Energy bounds for the spin-½ transverse-field Ising chain with correlated random bonds

An infinite chain has spins Sₙ of length ½ (ħ = 1). A bond of type A adds −SˣₙSˣₙ₊₁ to H, and one of type B adds −0.5 SˣₙSˣₙ₊₁. Each site adds −0.75 Sᶻₙ. The letters form a Markov chain: A follows A with probability 1/4, and follows B with probability 1. Bound the ground-state energy per site, e.

Bounds are rounded outwards (lower ones down, upper ones up). Gaps come from the printed bounds.

A and B have frequencies 4/7 and 3/7. Share each term equally among the windows of three spins that hold it. H is the sum of the windows' operators, so e is at least the mean of their lowest levels.

bonds | frequency | operator | lowest level
AA | 1/7 | −0.5 Sˣ₁Sˣ₂ − 0.5 Sˣ₂Sˣ₃ − 0.25 Sᶻ₁ − 0.25 Sᶻ₂ − 0.25 Sᶻ₃ | −0.4367
AB | 3/7 | −0.5 Sˣ₁Sˣ₂ − 0.25 Sˣ₂Sˣ₃ − 0.25 Sᶻ₁ − 0.25 Sᶻ₂ − 0.25 Sᶻ₃ | −0.4130
BA | 3/7 | −0.25 Sˣ₁Sˣ₂ − 0.5 Sˣ₂Sˣ₃ − 0.25 Sᶻ₁ − 0.25 Sᶻ₂ − 0.25 Sᶻ₃ | −0.4130

So e ≥ −0.4164.

On four spins equal shares give −0.4124. Shares may depend on the word, if they still add up along the chain. These optimized and rounded ones do better:

bonds | frequency | operator | lowest level
AAA | 1/28 | −0.26 Sˣ₁Sˣ₂ − 0.48 Sˣ₂Sˣ₃ − 0.26 Sˣ₃Sˣ₄ − 0.06 Sᶻ₁ − 0.32 Sᶻ₂ − 0.32 Sᶻ₃ − 0.05 Sᶻ₄ | −0.4230
AAB | 3/28 | −0.26 Sˣ₁Sˣ₂ − 0.66 Sˣ₂Sˣ₃ − 0.2 Sˣ₃Sˣ₄ − 0.06 Sᶻ₁ − 0.38 Sᶻ₂ − 0.58 Sᶻ₃ − 0.01 Sᶻ₄ | −0.5589
ABA | 3/7 | −0.08 Sˣ₁Sˣ₂ − 0.1 Sˣ₂Sˣ₃ − 0.08 Sˣ₃Sˣ₄ − 0.1 Sᶻ₂ − 0.12 Sᶻ₃ − 0.01 Sᶻ₄ | −0.1258
BAA | 3/28 | −0.2 Sˣ₁Sˣ₂ − 0.66 Sˣ₂Sˣ₃ − 0.26 Sˣ₃Sˣ₄ − 0.02 Sᶻ₁ − 0.56 Sᶻ₂ − 0.36 Sᶻ₃ − 0.05 Sᶻ₄ | −0.5411
BAB | 9/28 | −0.2 Sˣ₁Sˣ₂ − 0.84 Sˣ₂Sˣ₃ − 0.2 Sˣ₃Sˣ₄ − 0.02 Sᶻ₁ − 0.62 Sᶻ₂ − 0.62 Sᶻ₃ − 0.01 Sᶻ₄ | −0.6795

So e ≥ −0.4053.

From above, cut the chain into blocks in symmetrized ground states, so that cut bonds average to zero. For example, open blocks have ground energies −0.791 for A, −0.760 for B, −1.626 for AAA, −1.594 for AAB, −1.593 for ABA and −1.562 for BAB. Cuts chosen from left to right, each after seeing the bonds of the longest allowed block and the next bond, give e ≤ −0.393 for blocks of up to 2 spins, −0.3998 for 4, −0.4012 for 6, −0.4018 for 8 and −0.4021 for 10.

In the optimized lower bounds below, each window may pass to the next any operator on their common spins, which can beat the shares printed above. A gap is the distance to −0.4021, as a fraction of |e| ≈ 0.4021.

spins | words | equal shares | gap | optimized | gap | time
3 | 3 | −0.4164 | 3.6% | −0.4083 | 1.5% | 0.09 s
4 | 5 | −0.4124 | 2.6% | −0.4051 | 0.75% | 0.2 s
5 | 8 | −0.4103 | 2.0% | −0.4040 | 0.47% | 0.5 s
6 | 13 | −0.4089 | 1.7% | −0.4037 | 0.40% | 5 s

Hence −0.4037 ≤ e ≤ −0.4021. The lower bound comes from the optimized windows of six spins in this table, by a separate certificate that is not printed. As an uncertified estimate, a matrix-product state on a typical sample of 1500 bonds has −0.4035 per site.